Two electrons in a plane and a fixed charge of −0.5 in a trap: a lower bound from the local energy, built term by term

Electrons 1 and 2 move in the xy plane around a fixed centre of charge −0.5. Their distances from it are a and b, and from each other u, and ∇ acts on the coordinates of both. A harmonic trap of frequency 2 pulls both towards the centre. E is the ground-state energy. In atomic units
  H = −∇²/2 + V, with V = 1/(2a) + 1/(2b) + 1/u + 2a² + 2b².
A large variational calculation gives E ≈ 7.47798 (computed). The task is to prove a lower bound without a basis set.

Use Hylleraas's coordinates s = a + b, t = a − b and u. Let p = ab, and let c = (a² + b² − u²)/(2ab) be the cosine of the angle at the centre. So V = 1/u + s/(2p) + s² + t², and the configurations are |t| ≤ u ≤ s. The lowest state is unique and has no nodes, so it is a function of s, t and u that is even in t. With Δ = ∇²,
  |∇s|² = 2, |∇t|² = 2, |∇u|² = 2, ∇s·∇t = 0, ∇s·∇u = s(1 − c)/u, ∇t·∇u = t(1 + c)/u, Δs = s/p, Δt = −t/p, Δu = 2/u.

The local energy of φ = exp(−S) is
  W = Hφ/φ = V + ΔS/2 − |∇S|²/2.
For any state ψ of this form, integration by parts gives ⟨ψ|H − W|ψ⟩ = ∫|∇ψ − ψ∇φ/φ|²/2 ≥ 0, so E ≥ inf W (Barta's inequality). Here S must be finite inside the region. It may have cusps, but no kink across a surface, which would add a delta function to W. W is concave in the coefficients of S, so optimizing them is a convex problem with one constraint for each configuration, and only a few constraints are active. Adding a multiple of f to S changes W at the rate Δf/2 − ∇S·∇f. It can raise the best bound by at most its coefficient times the sum of these rates, weighted by the active constraints' Lagrange multipliers. Limits are for ε → 0⁺. Where W diverges, the constraint is that its leading coefficient is not negative, and the rates are those of that coefficient. The rates use the printed coefficients. Multipliers and optimized values are only computed. The multipliers add up to 1, apart from those where W diverges, and negligible ones are left out. “Proved” means that W ≥ the bound, with its denominators cleared, was verified rigorously for all configurations by Bernstein subdivision. Proved bounds are rounded down, and the gaps and their percentages come from the bounds and E as printed.

Start with S = αs + βu + γ(a² + b²), for which
  W = (β + 1)/u + 4γ − β² + (α + 1)s/(2p) + s² + t² − (α + γa + γb)² − (γa − γb)² − βs(1 − c)(α + γa + γb)/u − βt(1 + c)(γa − γb)/u.
With γ = 1, β = −0.4 and α = −0.3, E ≥ 6.81 is proved, which leaves a gap of 0.67 to the computed E.
At the optimum, the active constraints are:
  (1) s = 1.35, t = 0, u = 1.08 (106° apart as seen from the centre): multiplier 1
  (2) s = 1/ε, t = 0, u = 1/ε (both far away, in line on opposite sides of the centre): ε²W → 1 − γ², multiplier 1
Constraint (1) lies on t = 0, where
  W = −β²(s² − u²)/s² + 2(α + 1)/s + (β + 1)/u + 4γ + s² − (α + βu/s + γs)².

Each new term comes from a scan of simple ones, with constants sized from the variational wave function. Every candidate in turn is added, with all the coefficients roughly optimized, and one is picked by how much of the gap it closes, with a penalty for a long Δf. The other candidates shown are sampled afterwards, favouring those that gain, but leaving out any that beat it or nearly tie. Pairs of the candidates shown are tried too, though some may be skipped. A pair is kept only if it looks clearly better than those tried that include the term picked and have no tiny coefficient. The search also tries dropping a term that it added earlier, or changing any constant in it. These tries are reported only when they are adopted.

Round 1. About 90 candidates are tried for a term δf, including these:
  f = a²/(1 + a) + b²/(1 + b), Δf = 4/(1 + a) − 5a/(1 + a)² + 2a²/(1 + a)³ + 4/(1 + b) − 5b/(1 + b)² + 2b²/(1 + b)³.
  f = t²/(1 + s²), Δf = 4/(1 + s²) − 2t²/(p(1 + s²)) − 4t²/(1 + s²)² − 2s²t²/(p(1 + s²)²) + 16s²t²/(1 + s²)³.
  f = t²/(1 + t²), Δf = 4/(1 + t²) − 2t²/(p(1 + t²)) − 20t²/(1 + t²)² + 2t⁴/(p(1 + t²)²) + 16t⁴/(1 + t²)³.
  f = st²/(s² + t²), Δf = 4s(s⁴ − 7s²t² + 4t⁴)/((s² + t²)²(s² − t²)).
One more from the sample is left out, because its weighted sum of rates is unreliable.
With all the coefficients optimized again:
  f | rates at (1), (2) | weighted sum | best δ | bound
  a²/(1 + a) + b²/(1 + b) | 0.44, 0 | 0.44 | 0.91 | 7.18
  t²/(1 + s²) | 0.71, 0 | 0.71 | 0.34 | 7.05
  t²/(1 + t²) | 2, 0 | 2 | 0.074 | 6.92
  st²/(s² + t²) | 1.5, 0 | 1.5 | 0.14 | 6.97
Keep a²/(1 + a) + b²/(1 + b), so that S = αs + βu + γ(a² + b²) + δ(a²/(1 + a) + b²/(1 + b)).
With δ = 0.9, γ = 1, β = −0.3 and α = −0.999, E ≥ 7.17 is proved, which leaves a gap of 0.31.
At the optimum, the active constraints are:
  (1) s = 1.15, t = 0, u = 1.15 (in line on opposite sides of the centre): multiplier 0.69
  (2) s = 2.63, t = 0, u = 1.07 (48° apart as seen from the centre): multiplier 0.28
  (3) s = 1.09, t = 1, u = 1.09 (in line on opposite sides of the centre): multiplier 0.03
Constraint (1) lies on s = u, t = 0, where
  W = (2α + β + 3)/u + 4γ + u² + 4δ/(1 + 0.5u) − 5δu/(2(1 + 0.5u)²) + δu²/(2(1 + 0.5u)³) − (α + β + γu + δu/(1 + 0.5u) − 0.25δu²/(1 + 0.5u)²)².

Round 2. About 90 candidates are tried for a term ηf, including these:
  f = t²/(5 + s)³, Δf = 4/(5 + s)³ − 2t²/(p(5 + s)³) − 3st²/(p(5 + s)⁴) + 24t²/(5 + s)⁵.
  f = ln(10 + s + u), Δf = 2/(u(10 + s + u)) + s/(p(10 + s + u)) − 4/(10 + s + u)² − 2s(1 − c)/(u(10 + s + u)²).
  f = ln(1 + u), Δf = 2/(u(1 + u)) − 2/(1 + u)².
  f = u/(5 + s), Δf = 2/(u(5 + s)) − 2s(1 − c)/(u(5 + s)²) − su/(p(5 + s)²) + 4u/(5 + s)³.
  f = ln(3 + s + u), Δf = 2/(u(3 + s + u)) + s/(p(3 + s + u)) − 4/(3 + s + u)² − 2s(1 − c)/(u(3 + s + u)²).
  f = u²/s, Δf = 4(1 + c)/s + 4u²/s³ − u²/(sp).
  f = t²u/s², Δf = 2t²(1 + 4c)/(s²u) + 4u/s² + 12t²u/s⁴ − 4t²u/(s²p).
With all the coefficients optimized again:
  f | rates at (1), (2), (3) | weighted sum | best η | bound
  t²/(5 + s)³ | 0.0086, 0.0045, −0.13 | 0.0033 | 2.3 | 7.18
  ln(10 + s + u) | 0.059, −0.31, 0.94 | −0.018 | −6.4 | 7.21
  ln(1 + u) | −0.17, −0.42, 0.046 | −0.23 | −0.93 | 7.35
  u/(5 + s) | −0.057, 0.0084, −0.28 | −0.045 | −3.6 | 7.24
  ln(3 + s + u) | 0.057, −0.68, 2.1 | −0.088 | −1.4 | 7.20
  u²/s | −0.78, 0.93, −10 | −0.58 | −0.033 | 7.19
  t²u/s² | 1.74, 0.309, −39.4 | 0.11 | no gain (meaning under about 1% of what is left to gain)
Keep ln(1 + u), so that S = αs + βu + γ(a² + b²) + δ(a²/(1 + a) + b²/(1 + b)) + η ln(1 + u).
With η = −0.9, δ = 0.9, γ = 0.98, β = 0.02 and α = −0.944, E ≥ 7.342 is proved, which leaves a gap of 0.14.
At the optimum, the active constraints are:
  (1) s = 1.96, t = 0, u = 1.96 (in line on opposite sides of the centre): multiplier 0.41
  (2) s = 0.65, t = 0, u = 0.65 (in line on opposite sides of the centre): multiplier 0.35
  (3) s = 2.28, t = 0, u = 0.94 (49° apart as seen from the centre): multiplier 0.24

Round 3. About 80 candidates are tried for a term ζf, including these:
  f = ln(0.3 + s − u), Δf = −2/(u(0.3 + s − u)) + s/(p(0.3 + s − u)) − 4/(0.3 + s − u)² + 2s(1 − c)/(u(0.3 + s − u)²).
  f = t²/(0.5 + u), Δf = 4/(0.5 + u) − 2t²/(p(0.5 + u)) − 2t²(3 + 2c)/(u(0.5 + u)²) + 4t²/(0.5 + u)³.
  f = t⁴/(2 + s)⁴, Δf = 24t²/(2 + s)⁴ − 4t⁴/(p(2 + s)⁴) − 4st⁴/(p(2 + s)⁵) + 40t⁴/(2 + s)⁶.
  f = t²/(s + u), Δf = 4/(s + u) − 2t²/(p(s + u)) − 2t²(3 + 2c)/(u(s + u)²) − st²/(p(s + u)²) + 4st²(1 − c)/(u(s + u)³) + 8t²/(s + u)³.
With all the coefficients optimized again:
  f | rates at (1), (2), (3) | weighted sum | best ζ | bound
  ln(0.3 + s − u) | 1.7, 5.1, −2.3 | 1.9 | 0.011 | 7.357
  t²/(0.5 + u) | 0.81, 1.7, 1.4 | 1.3 | 0.052 | 7.407
  t⁴/(2 + s)⁴ | 0, 0, 0 | 0 | no gain
  t²/(s + u) | 0.51, 1.5, 0.62 | 0.88 | 0.071 | 7.398
Keep t²/(0.5 + u), so that S = αs + βu + γ(a² + b²) + δ(a²/(1 + a) + b²/(1 + b)) + η ln(1 + u) + ζt²/(0.5 + u).
With ζ = 0.05, η = −1.02, δ = 0.8, γ = 0.99, β = 0.047 and α = −0.88, E ≥ 7.405 is proved, which leaves a gap of 0.073.
At the optimum, the active constraints are:
  (1) s = 1.35, t = 0.72, u = 1.35 (in line on opposite sides of the centre): multiplier 0.62
  (2) s = 2, t = 0, u = 2 (in line on opposite sides of the centre): multiplier 0.19
  (3) s = 2.27, t = 0, u = 0.35 (18° apart as seen from the centre): multiplier 0.15
  (4) s = 0.66, t = 0, u = 0.66 (in line on opposite sides of the centre): multiplier 0.04

Round 4. About 80 candidates are tried for a term κf, including these:
  f = ln(1 + s² + t²), Δf = 8(2 + s² + t²)/(1 + s² + t²)².
  f = ln(3 + s + u).
  f = st²/(s² + t²).
  f = u²/s.
  f = st²/(1 + s² + t²), Δf = 4s/(1 + s² + t²) − st²/(p(1 + s² + t²)) − 32st²/(1 + s² + t²)² − 2s³t²/(p(1 + s² + t²)²) + 2st⁴/(p(1 + s² + t²)²) + 16s³t²/(1 + s² + t²)³ + 16st⁴/(1 + s² + t²)³.
  f = ln(10 + s²), Δf = 4/(10 + s²) + 2s²/(p(10 + s²)) − 8s²/(10 + s²)².
  f = ln(1 + s + u), Δf = 2/(u(1 + s + u)) + s/(p(1 + s + u)) − 4/(1 + s + u)² − 2s(1 − c)/(u(1 + s + u)²).
With all the coefficients optimized again:
  f | rates at (1), (2), (3), (4) | weighted sum | best κ | bound
  ln(1 + s² + t²) | −0.072, −1.3, −2.0, 5.5 | −0.37 | −0.022 | 7.410
  ln(3 + s + u) | −0.0047, −0.67, 0.065, 1.3 | −0.068 | −0.62 | 7.427
  st²/(s² + t²) | −1.9, 1, 0.88, 3.0 | −0.74 | −0.0052 | 7.409
  u²/s | −1.7, −2.8, 2.1, 0.89 | −1.2 | −0.039 | 7.432
  st²/(1 + s² + t²) | −1.3, 0.8, 0.74, 0.92 | −0.51 | −0.017 | 7.410
  ln(10 + s²) | 0.35, −0.46, −0.82, 0.67 | 0.033 | 0.099 | 7.408
  ln(1 + s + u) | −0.11, −0.99, 0.038, 2.0 | −0.17 | −0.068 | 7.414
Keep u²/s, so that S = αs + βu + γ(a² + b²) + δ(a²/(1 + a) + b²/(1 + b)) + η ln(1 + u) + ζt²/(0.5 + u) + κu²/s.
With κ = −0.04, ζ = 0.075, η = −1.14, δ = 0.83, γ = 0.974, β = 0.14 and α = −0.89, E ≥ 7.431 is proved, which leaves a gap of 0.047.
At the optimum, the active constraints are:
  (1) s = 1.64, t = 0, u = 1.13 (87° apart as seen from the centre): multiplier 0.41
  (2) s = 1.65, t = 1.14, u = 1.65 (in line on opposite sides of the centre): multiplier 0.27
  (3) s = 1.84, t = 0.41, u = 1.45 (102° apart as seen from the centre): multiplier 0.22
  (4) s = 0.55, t = 0, u = 0.43 (103° apart as seen from the centre): multiplier 0.1
  (5) s = 1 + ε, t = 0, u = ε (electrons 1 and 2 together): εW → β + η + 1, multiplier 0.17

Round 5. About 80 candidates are tried for a term νf, including these:
  f = t², Δf = 4 − 2t²/p.
  f = ln(3 + s² + t²), Δf = 8(6 + s² + t²)/(3 + s² + t²)².
  f = t²/(0.5 + s)³, Δf = 4/(0.5 + s)³ − 2t²/(p(0.5 + s)³) − 3st²/(p(0.5 + s)⁴) + 24t²/(0.5 + s)⁵.
  f = t²u/s².
  f = t²/(1 + u), Δf = 4/(1 + u) − 2t²/(p(1 + u)) − 2t²(3 + 2c)/(u(1 + u)²) + 4t²/(1 + u)³.
  f = ln(0.5 + u), Δf = 4/(u(1 + 2u)²).
  f = u³/(5 + s)³, Δf = 18u/(5 + s)³ − 18su(1 − c)/(5 + s)⁴ − 3su³/(p(5 + s)⁴) + 24u³/(5 + s)⁵.
With all the coefficients optimized again:
  f | rates at (1), (2), (3), (4), (5) | weighted sum | best ν | bound
  t² | 2, −8.0, 1.1, 2, 0 | −0.90 | −0.019 | 7.440
  ln(3 + s² + t²) | −0.074, −0.89, −0.60, 2.7, 0 | −0.13 | −0.037 | 7.435
  t²/(0.5 + s)³ | 0.20, −0.57, 0.13, 1.7, 0 | 0.13 | 0.029 | 7.434
  t²u/s² | 0.84, −5.3, 0.62, 2.8, 0 | −0.67 | −0.0079 | 7.435
  t²/(1 + u) | 0.939, −2.65, 0.458, 1.40, 0 | −0.090 | −0.19 | 7.443
  ln(0.5 + u) | −0.38, −0.73, −0.76, 2.9, 2 | 0.11 | 0.035 | 7.434
  u³/(5 + s)³ | 0.018, −0.022, 0.0030, 0.024, 0 | 0.0045 | no gain
Keep t²/(1 + u), so that S = αs + βu + γ(a² + b²) + δ(a²/(1 + a) + b²/(1 + b)) + η ln(1 + u) + ζt²/(0.5 + u) + κu²/s + νt²/(1 + u).
With ν = −0.2, κ = −0.045, ζ = 0.234, η = −1.15, δ = 0.78, γ = 0.987, β = 0.152 and α = −0.8844, E ≥ 7.442 is proved, which leaves a gap of 0.036.

So far, S = −0.8844s + 0.152u + 0.987(a² + b²) + 0.78(a²/(1 + a) + b²/(1 + b)) − 1.15 ln(1 + u) + 0.234t²/(0.5 + u) − 0.045u²/s − 0.2t²/(1 + u)
gives E ≥ 7.442. The gap is 5.4% of the first one. Optimized, all the terms give 7.443, and leaving out one that was added earlier would give:
  without a²/(1 + a) + b²/(1 + b): 7.27
  without ln(1 + u): 7.20
  without t²/(0.5 + u): 7.419
  without u²/s: 7.407

The search went further. Those steps are left out, as each gained little or was not proved, but they did lead to a better bound. The best one proved is E ≥ 7.443, which leaves a gap of 0.035, and comes from
  S = −0.874s + 0.155u + 0.988(a² + b²) + 0.76(a²/(1 + a) + b²/(1 + b)) − 1.155 ln(1 + u) + 0.22t²/(0.5 + u) − 0.045u²/s − 0.16t²/(1 + u) − 0.02st²/(1 + s² + t²).